A two-dimensional exciton near a dielectric interface

At the distance d = 0.5 begins a medium with 1/3 times the permittivity, so v = 1/r + 0.5/√(r² + 1). In excitonic units the relative motion in the continuum plane has H = −½∇² + V, with V = −v. Enclose E, the lowest level with angular momentum m = 0.

Bounds are rounded outwards (lower ones down, upper ones up), and coefficients so as to lower each tangent and raise the parabola. Gaps and percentages come from the printed numbers.

Near 0, v ≈ 1/r + 0.5, and far out v ≈ 1.5/r − 0.25/r³. Since V ≥ −1.5/r, the Coulomb level with no nodes, n = 1/2, gives E ≥ −1.5²/(2·0.5²) = −9/2. V is convex in 1/r, so it lies above its tangent at r = 0.25, −0.457 − 1.008/r. Hence E ≥ −0.457 − 1.008²/(2·0.5²) ≥ −2.49. V is concave in r², so it lies below the parabola −2.203 + 0.8951r² that touches at r = 0.86. Its frequency is ω = √1.7902, so E ≤ −2.203 + ω ≤ −0.865.

The positive function ψ = (r + 2.4)^(0.504) exp(−2.21r) has
  Hψ/ψ = V − 2.44205 + 1/r + 1.21884/(r + 2.4) + 0.124992/(r + 2.4)².
Interval arithmetic shows that this exceeds −2.47 everywhere, so by Barta's theorem E does too.
Some values, each from the unrounded v:
r | r·v | V | tangent | parabola | Hψ/ψ
0.01 | 1.00 | −100 | −101 | −2.20 | −2.41
0.05 | 1.02 | −20.5 | −20.6 | −2.20 | −2.42
0.1 | 1.05 | −10.5 | −10.5 | −2.19 | −2.43
0.2 | 1.10 | −5.49 | −5.50 | −2.17 | −2.45
0.4 | 1.19 | −2.96 | −2.98 | −2.06 | −2.46
0.5 | 1.22 | −2.45 | −2.47 | −1.98 | −2.45
0.7 | 1.29 | −1.84 | −1.90 | −1.76 | −2.45
1 | 1.35 | −1.35 | −1.47 | −1.31 | −2.43
2 | 1.45 | −0.724 | −0.961 | 1.38 | −2.38

Temple's E ≥ ⟨H⟩ − variance/(ρ − ⟨H⟩) needs a floor ρ under all but one level of m = 0. The tangent at r = 1.7, with n = 3/2, gives −0.0652 − 1.321²/(2·1.5²) ≥ −0.453. That is used as ρ. The trial φ = (1 + 0.3r)exp(−2.3r) has Hφ = (−1.91 − 0.7935r)exp(−2.3r) + (V + 1/r)φ, so ⟨H⟩ ≈ 2.074 − 4.517 = −2.443, the first term being kinetic, with variance 1.11e-4. Subtracting 1.11e-4/1.99 gives E ≥ −2.444.

Lehmann's and Ritz's bounds from (1 + (α − 2)r)exp(−αr), with a geometric sequence of α chosen afresh in each row. The moments (uncertified) are Ritz's, and the variance is that of the mixture with the highest Temple bound. Gaps are relative to the binding at the best upper bound.
functions | first α | ratio | ⟨r⟩ | ⟨v⟩ | variance | lower | upper | gap/binding | seconds, given the α
1 | 2.3 | – | 0.487 | 4.52 | 1.1e-4 | −2.443280 | −2.443224 | 2.3e-5 | 0.01
2 | 1.4 | 1.2 | 0.487 | 4.52 | 5.9e-5 | −2.443255 | −2.443233 | 9.0e-6 | 0.1
3 | 2 | 1.3 | 0.486 | 4.52 | 3.7e-7 | −2.44324095 | −2.44324076 | 7.8e-8 | 0.03

So −2.44324095 ≤ E ≤ −2.44324076. Half of the variance comes from r < 0.45 with one function, and from r < 2.6 with 3. Relative to the binding energy, the earlier lower bounds fall short of the best upper one by 84% (Coulomb), 1.9% (tangent) and 1.1% (Barta).

Some low levels:
m, level | tangent | parabola | lower | upper
0, 1 | −2.49 | −0.865 | −2.4433 | −2.4432
1, 1 | −0.453 | −0.269 | −0.4303 | −0.4302
0, 2 | −0.453 | −0.1237 | −0.3963 | −0.3962
2, 1 | −0.1772 | −0.1237 | −0.1746 | −0.1745
1, 2 | −0.1772 | −0.0697 | −0.1656 | −0.1655
0, 3 | −0.1772 | −0.0447 | −0.1568 | −0.1567
So 2p lies at least 0.0339 below 2s, with which 1/r makes it degenerate. The first two s levels' upper bounds give binding energies in the ratio 6.2, against 9 for 1/r.